Pairing of 10 active neutrons in the orbits above ²⁰⁸Pb: quasi-spin bounds

Above a frozen core, the model keeps five levels (g9/2, i11/2, j15/2, d5/2, s1/2) at ε = 0, 0.8, 1.4, 1.6, 2 MeV, with room for Ω = 5, 6, 8, 3, 1 time-reversed pairs. All 10 neutrons are paired (seniority 0). With p_j pairs in level j, and S₊ = Σ S_j₊ creating a pair in any state,
H = 1.6 p₂ + 2.8 p₃ + 3.2 p₄ + 4 p₅ − G S₊S₋, G = 0.25 MeV.
Bound the lowest energy E in this sector.

Bounds are rounded outwards (lower ones down, upper ones up), and the terms that go into them to the safe side. Gaps come from the printed numbers, unless stated otherwise.

The levels are quasi-spins 5/2, 3, 4, 3/2, 1/2, with S_j₊S_j₋ = p_j(Ω_j − p_j + 1). The Fermi sea p = (5, 0, 0, 0, 0) gives E ≤ 0 − 0.25·(5·1) = −1.25. The total quasi-spin is ≤ 23/2, so its Casimir gives S₊S₋ ≤ 5·19 = 95 and E ≥ 0 − 0.25·95 = −23.75. The state φ that attains 95 fills each level to 5/23, and has energy (5/23)·45.6 − 23.75 ≤ −13.83.

Pair vibrations (RPA). Close the lowest level, with five pairs and energy 0. Let b = S_j₋/√Ω_j above and S_j₊/√Ω_j below. Then b†b is at most the number of excitations and [b, b†] ≤ 1, so Bogoliubov's sum of squares for true bosons, if stable, still bounds H from below. Give the bosons the coupling 0.052, and bound the other 0.198 of G by the Casimir. The modes solve
5/z + 6/(1.6 − z) + 8/(2.8 − z) + 3/(3.2 − z) + 1/(4 − z) = 1/0.052.
At z = 0.642 the left side is at most 7.7882 + 6.2631 + 3.7072 + 1.1728 + 0.2978 < 1/0.052, so this chemical potential is stable, and the root below that is ≤ 0.642. Its shift from the closed level gives the zero-point energy, so E ≥ 0 − (0.642 − 0) − 0.198·95 ≥ −19.46.

Schur complement. The state φ draws 5 of 23 places without replacement, so its energy variance is (5·18/22)·[124.8/23 − (45.6/23)²] ≤ 6.118. Orthogonal to φ the quasi-spin is ≤ 21/2, so S₊S₋ ≤ 4·18 and H ≥ 0 − 0.25·72 = −18. With φ's energy rounded down, the lower root of (−13.837 − E)(−18 − E) = 6.118 gives E ≥ −19.16.

Two-level pieces. Write H as a sum of four pieces, each with one step of the spectrum and a share of G, so that E is at least the sum of their minima. With q pairs above level k, a piece is tridiagonal in q, for two quasi-spins that Perron–Frobenius makes maximal.
k | piece | quasi-spins | q | lowest ≥
1 | 1.6 q − 0.1325 S₊S₋ | 5/2, 9 | 0 to 5 | −7.016
2 | 1.2 q − 0.1 S₊S₋ | 11/2, 6 | 0 to 5 | −7.002
3 | 0.4 q − 0.015 S₊S₋ | 19/2, 2 | 0 to 4 | −1.248
4 | 0.8 q − 0.0025 S₊S₋ | 11, 1/2 | 0 to 1 | −0.226
Piece 1 has diagonal (−0.6625, −1.845, −2.4975, −2.62, −2.2125, −1.275) and off-diagonal −0.1325·(√90, √272, √432, √480, √350). Shifted by 7.016, its pivots are 6.35, 4.92, 3.55, 2.26, 1.07, 0.011 > 0.
Piece 3 has diagonal (−1.125, −0.62, −0.055, 0.57, 1.255) and off-diagonal −0.015·(√300, √384, √306, 12). Shifted by 1.248, its pivots are 0.123, 0.0792, 0.102, 1.15, 2.5 > 0.
Piece 4 has diagonal (−0.225, 0.6075) and off-diagonal −0.0025·(√90). Shifted by 0.226, its pivots are 0.00100, 0.27 > 0.
Summing all four, E ≥ −15.50.

Barta. No off-diagonal element of H is positive, so E is at least the least local energy Hψ/ψ of any ψ > 0. With the amplitude Π x_j^p_j on each placement of the 5 pairs, Hψ/ψ = Σ 2ε_j p_j − G[5 + (Σ p_j/x_j)(Σ (Ω_j − p_j) x_j)]. For x = 1, 0.717, 0.591, 0.559, 0.502, the five lowest of the 86 fillings p and the highest are
(0, 0, 5, 0, 0): 14 − 0.25·(5 + 8.460237·13.254) ≥ −15.283
(0, 0, 4, 1, 0): 14.4 − 0.25·(5 + 8.5571·13.286) ≥ −15.273
(0, 0, 4, 0, 1): 15.2 − 0.25·(5 + 8.76023·13.343) ≥ −15.272
(0, 0, 3, 1, 1): 15.6 − 0.25·(5 + 8.8571·13.375) ≥ −15.266
(0, 0, 3, 2, 0): 14.8 − 0.25·(5 + 8.654·13.318) ≥ −15.264
(3, 0, 0, 1, 1): 7.2 − 0.25·(5 + 6.781·12.148) ≥ −14.644
So E ≥ −15.283.

The projected BCS state (S₁₊ + 0.73 S₂₊ + 0.6 S₃₊ + 0.56 S₄₊ + 0.5 S₅₊)⁵|0⟩/5! has a squared norm of about 1306, the t⁵ coefficient of (1 + t)⁵ (1 + 0.5329 t)⁶ (1 + 0.36 t)⁸ (1 + 0.3136 t)³ (1 + 0.25 t). It has ⟨p⟩ ≈ 1.81, 1.35, 1.29, 0.430, 0.117 and, from unrounded values, Σ 2ε_j⟨p_j⟩ ≤ 7.63244 and ⟨S₊S₋⟩ ≥ 90.37385, so E ≤ 7.63244 − 0.25·90.37385 ≤ −14.9610. Barta's least and greatest local energies Hψ/ψ for a converged ψ > 0 (86 components, 10 ms) give −14.9618 ≤ E ≤ −14.9617, with ⟨p⟩ ≈ 1.81, 1.36, 1.28, 0.432, 0.117. That upper bound is a gain of 13.7117 MeV on the sea, of which this projected state misses 0.0051%.

The column G = 0.25 gives the gap from each lower bound above to −14.9617, as a share of that gain. The other two use their own gains, and retuned, unrounded bounds.
method | G = 0.0625 | G = 0.25 | G = 1 | time
Casimir | 1322% | 64% | 12% | <1 ms
bosons | 235% | 33% | 6.7% | 90 ms
Schur | 1128% | 31% | 0.23% | <1 ms
two-level pieces | 125% | 3.9% | 0.21% | 80 ms
Barta | 155% | 2.3% | 0.078% | 30 ms